How many s, p, d and f electrons does Xe²⁸⁺ have?

Xe²⁸⁺ (iron-like xenon) has 26 electrons and a fixed nucleus, with H = Σᵢ(−½∇ᵢ² − 54/rᵢ) + W (continuum, nonrelativistic, atomic units), where W sums 1/rᵢⱼ over 325 pairs. Let n count the electrons with orbital angular momentum l. Bound ⟨n⟩ in an exact ground state, of energy E.

Bounds are rounded outwards (lower ones down, upper ones up). The gap and percentages come from the printed numbers.

The Hartree–Fock determinant [Ar] 3d⁸ ³F gives E ≤ −6793. So for any number t, a lower bound L on H + tn gives, in the ground state, t⟨n⟩ ≥ L − E ≥ L + 6793. Smearing the 26 electrons to Gaussians of width s lowers their repulsion, and their difference from a screening charge (charges q shaped like exp(−r²/a²)) has a positive Coulomb energy. Dropping that square gives Onsager's inequality W ≥ Σᵢu(rᵢ) − D, with u(r) = maxₛ[Σq erf(r/√(a² + s²))/r − 1/(√(2π)s)] and D = ΣΣqq′/√(π(a² + a′²)). That leaves independent electrons, whose lowest levels we add up. At t = 0, (q, a) = (2, 0.029), (6.9, 0.089), (16.9, 0.25) gives D ≤ 1537.94 (the unrounded sum of self-energies near 55.0, 213, 456 and cross terms near 166, 152, 496). At a few radii, with one term for each Gaussian and the smeared electron's self-energy last, adding the terms as rounded:

r | best s | u(r) | screened charge 54 − ru
0.02 | 0.020 | 58 + 84 + 76 − 20 = 198 | 50.0
0.05 | 0.029 | 36.6 + 75.9 + 74.8 − 13.8 = 173.5 | 45.3
0.1 | 0.045 | 19.8 + 58.2 + 71.4 − 8.9 = 140.5 | 40.0
0.2 | 0.077 | 10.0 + 33.9 + 60.9 − 5.2 = 99.6 | 34.1
0.5 | 0.20 | 4.00 + 13.78 + 32.88 − 1.99 = 48.67 | 29.7

Lower bounds on the filled levels of −½∇² − 54/r + u are 1s² −1267.03, 2s² −228.47, 2p⁶ −218.74, 3s² −75.31, 3p⁶ −71.13, 3d⁸ −63.37, so E ≥ −5387.80 − 1537.94 ≥ −6926. That gap, 133 or 2.0% of the upper bound's size, gets divided by t, so t can't be small, while a large t distorts the atom.

The term tn shifts every level of one l by t, so t > 0 bounds the count from below and t < 0 from above. Each time the screening is refitted and the levels are refilled. An l that the determinant leaves empty is only lowered. The table has the best t of a round series, and, if that gives information, a smaller and a larger one.

l | t | L | count
s | 100 | −6502 | ≥ 2.9
s | 200 | −6109 | ≥ 3.4
s | 500 | −5509 | ≥ 2.5
s | −20 | −7046 | ≤ 12.7
s | −50 | −7280 | ≤ 9.8
s | −100 | −8014 | ≤ 12.3
p | 20 | −6711 | ≥ 4.1
p | 50 | −6458 | ≥ 6.7
p | 100 | −6158 | ≥ 6.3
p | −15 | −7106 | ≤ 20.9
p | −30 | −7287 | ≤ 16.5
p | −70 | −8047 | ≤ 18.0
d | 15 | −6806 | ≥ −0.9 (no information)
d | 30 | −6691 | ≥ 3.4
d | 70 | −6671 | ≥ 1.7
d | −20 | −7111 | ≤ 15.9
d | −50 | −7456 | ≤ 13.3
d | −100 | −8256 | ≤ 14.7
f | −15 | −6926 | ≤ 8.9
f | −30 | −6926 | ≤ 4.5
f | −70 | −7308 | ≤ 7.4

With the s levels raised by 200, (q, a) = (2.7, 0.034), (6.8, 0.11), (16, 0.27) gives D ≤ 1411.65 and, per electron, the lower bounds 1s² −1078.62, 2p⁶ −226.42, 3p⁶ −73.97, 3d¹⁰ −66.57, 4p² −35.89, so H + tn ≥ −4697.06 − 1411.65 ≥ −6109. Compared with t = 0, the filling has 2 more in 3d and 2 more in 4p, with 2 fewer in 2s and 2 fewer in 3s. Hence the s count is ≥ (−6109 + 6793)/200 ≥ 3.4.

With the p levels lowered by 30, (q, a) = (2.2, 0.03), (7.6, 0.095), (15.7, 0.27) gives D ≤ 1474.36 and, per electron, the lower bounds 1s² −1269.99, 2p⁶ −251.88, 2s² −231.56, 3p⁶ −103.11, 3s² −77.20, 4p⁶ −65.63, 3d² −65.62, so H + tn ≥ −5812.46 − 1474.36 ≥ −7287. Compared with t = 0, the filling has 6 more in 4p, with 6 fewer in 3d. Hence the p count is ≤ (−7287 + 6793)/(−30) ≤ 16.5.

With the d levels lowered by 50, (q, a) = (2.8, 0.035), (12.1, 0.13), (10.7, 0.4) gives D ≤ 1368.36 and, per electron, the lower bounds 1s² −1278.61, 2s² −236.48, 2p⁶ −227.22, 3d¹⁰ −119.13, 4d⁶ −83.78, so H + tn ≥ −6087.48 − 1368.36 ≥ −7456. Compared with t = 0, the filling has 2 more in 3d and 6 more in 4d, with 2 fewer in 3s and 6 fewer in 3p. Hence the d count is ≤ (−7456 + 6793)/(−50) ≤ 13.3.

Taking the best rows, and that each count lies between 0 and 26:

l | determinant | certified
s | 2 + 2 + 2 | 3.4 to 9.8
p | 6 + 6 | 6.7 to 16.5
d | 8 | 3.4 to 13.3
f | 0 | 0.0 to 4.5

The lower bounds account for 13.5 of the 26 electrons, or 52%. The table shows a positive mean count for s, p and d, and leaves that open for f.